O(2) quantum rotors on the honeycomb bilayer

Each site of the infinite honeycomb bilayer (one layer directly above the other) has a unit vector n with 2 components, whose squared angular momentum L² has levels l². A site has 3 in-plane bonds and 1 interlayer bond.
H = ½ Σ L_i² − ¼ Σ_in-plane n_i·n_j − ¼ Σ_interlayer n_i·n_j.
Bound the ground-state energy per site, e.

Bounds are rounded outwards (lower ones down, upper ones up). Gaps come from the printed bounds.

Write the coupling as −½n·γn, where the matrix γ has 1/4 on in-plane bonds and 1/4 on interlayer bonds. Then −1 ≤ γ ≤ 1, and dropping L² gives e ≥ −1/2. Next give each bond the share |γ_ij| of its ends' kinetic energy. Its ground state is rotation invariant, and there it is |γ_ij| times the pendulum L² − cos θ, with cos θ = n_i·n_j, which is tridiagonal on the zonal harmonics C_l, since cos θ C_l = ½(C_(l+1) + C_|l−1|). Its off-diagonal entries are negative, so putting any positive numbers in place of the C_l bounds it by the least ratio of a row's value to its C_l. Successive ratios C_l/C_(l−1) = 0.379, 0.115, 0.0564, 1, 1, … give at least −0.379. The shares add up to ½ per site, so e ≥ −0.190.

Completing a square gives L_i² ≥ div F_i − F_i² for any tangent field F_i. For a matrix B = b(γ), let F_i be the part of (Bn)_i tangent to the sphere, and s = n_i·(Bn)_i. Then L_i² ≥ B_ii − s + s² − (Bn)_i², and s² − s ≥ −1/4. What is left of H is a quadratic form in unit vectors, which its extreme eigenvalue bounds, so
e ≥ ½ tr b − 1/8 − ½ max(b² + γ),
with the trace taken per site and the maximum over −1 ≤ γ ≤ 1. Closed walks, with steps u = 1/4 and v = 1/4, give tr γ² = 3u² + v² = 1/4, tr γ⁴ = 15u⁴ + 18u²v² + v⁴ = 17/128 and tr γ⁶ = 93u⁶ + 225u⁴v² + 45u²v⁴ + v⁶ = 91/1024, while tr γ = tr γ³ = tr γ⁵ = 0.
b = 0.874 − 0.572γ has tr b = 0.874 and b² + γ = 0.763876 + 0.000144γ + 0.327184γ² ≤ 1.0913, so e ≥ −0.234.
b = 1.001 − 0.578γ − 0.268γ² has tr b = 0.934 and b² + γ = 1.002001 − 0.157156γ − 0.202452γ² + 0.309808γ³ + 0.071824γ⁴ ≤ 1.0241, so e ≥ −0.171.
b = 1.006 − 0.496γ − 0.242γ² − 0.158γ³ has tr b = 0.9455 and b² + γ = 1.012036 + 0.002048γ − 0.240888γ² − 0.077832γ³ + 0.2153γ⁴ + 0.076472γ⁵ + 0.024964γ⁶ ≤ 1.0121, so e ≥ −0.159.
The spherical model's b = √(1 − γ) has tr b ≥ 0.9589 by Gauss quadrature, so e ≥ −0.146, which is the spin-wave energy less 1/8.

From above, independent rotors with |ψ|² = exp(κ cos θ) have ⟨cos θ⟩ = m(κ) = I₁(κ)/I₀(κ) and energy (1/8)κm − ½m². At κ = 1.8, m = 0.6620 and e ≤ −0.070. If |ψ|² is the distribution of the directions of correlated Gaussian vectors, the bound is only −0.042.

The table collects the lower bounds, by the degree of b. Gaps to −0.070 are relative to the best trial state's |e|, 0.070.
method | e ≥ | gap | seconds
single bonds | −0.190 | 171% | –
degree 1 | −0.234 | 234% | 0.006
degree 2 | −0.171 | 144% | 0.009
degree 3 | −0.159 | 127% | 0.01
degree 5 | −0.150 | 114% | 0.02
degree 8 | −0.147 | 110% | 0.06
square root | −0.146 | 109% | 0.1
So −0.146 ≤ e ≤ −0.070. Second-order perturbation theory gives −(3/2 × 1/16 + 1/2 × 1/16)/2 ≈ −0.063, above a trial state. Spin waves give −1/2 + 1/2 × 0.959 ≈ −0.02, above a trial state.

With N components, the coupling scaled as N(N − 1), and the better lower bound's gap relative to the size of the upper bound:
N | factor | e ≥ (bonds) | e ≥ (square root) | e ≤ | state | gap
3 | 3 | −0.548 | −0.340 | −0.181 | product | 88%
5 | 10 | −1.77 | −0.94 | −0.58 | Gaussian | 62%
9 | 36 | −6.21 | −2.99 | −2.30 | Gaussian | 30%
16 | 120 | −20.46 | −9.35 | −8.07 | Gaussian | 16%
32 | 496 | −83.86 | −37.11 | −34.48 | Gaussian | 7.6%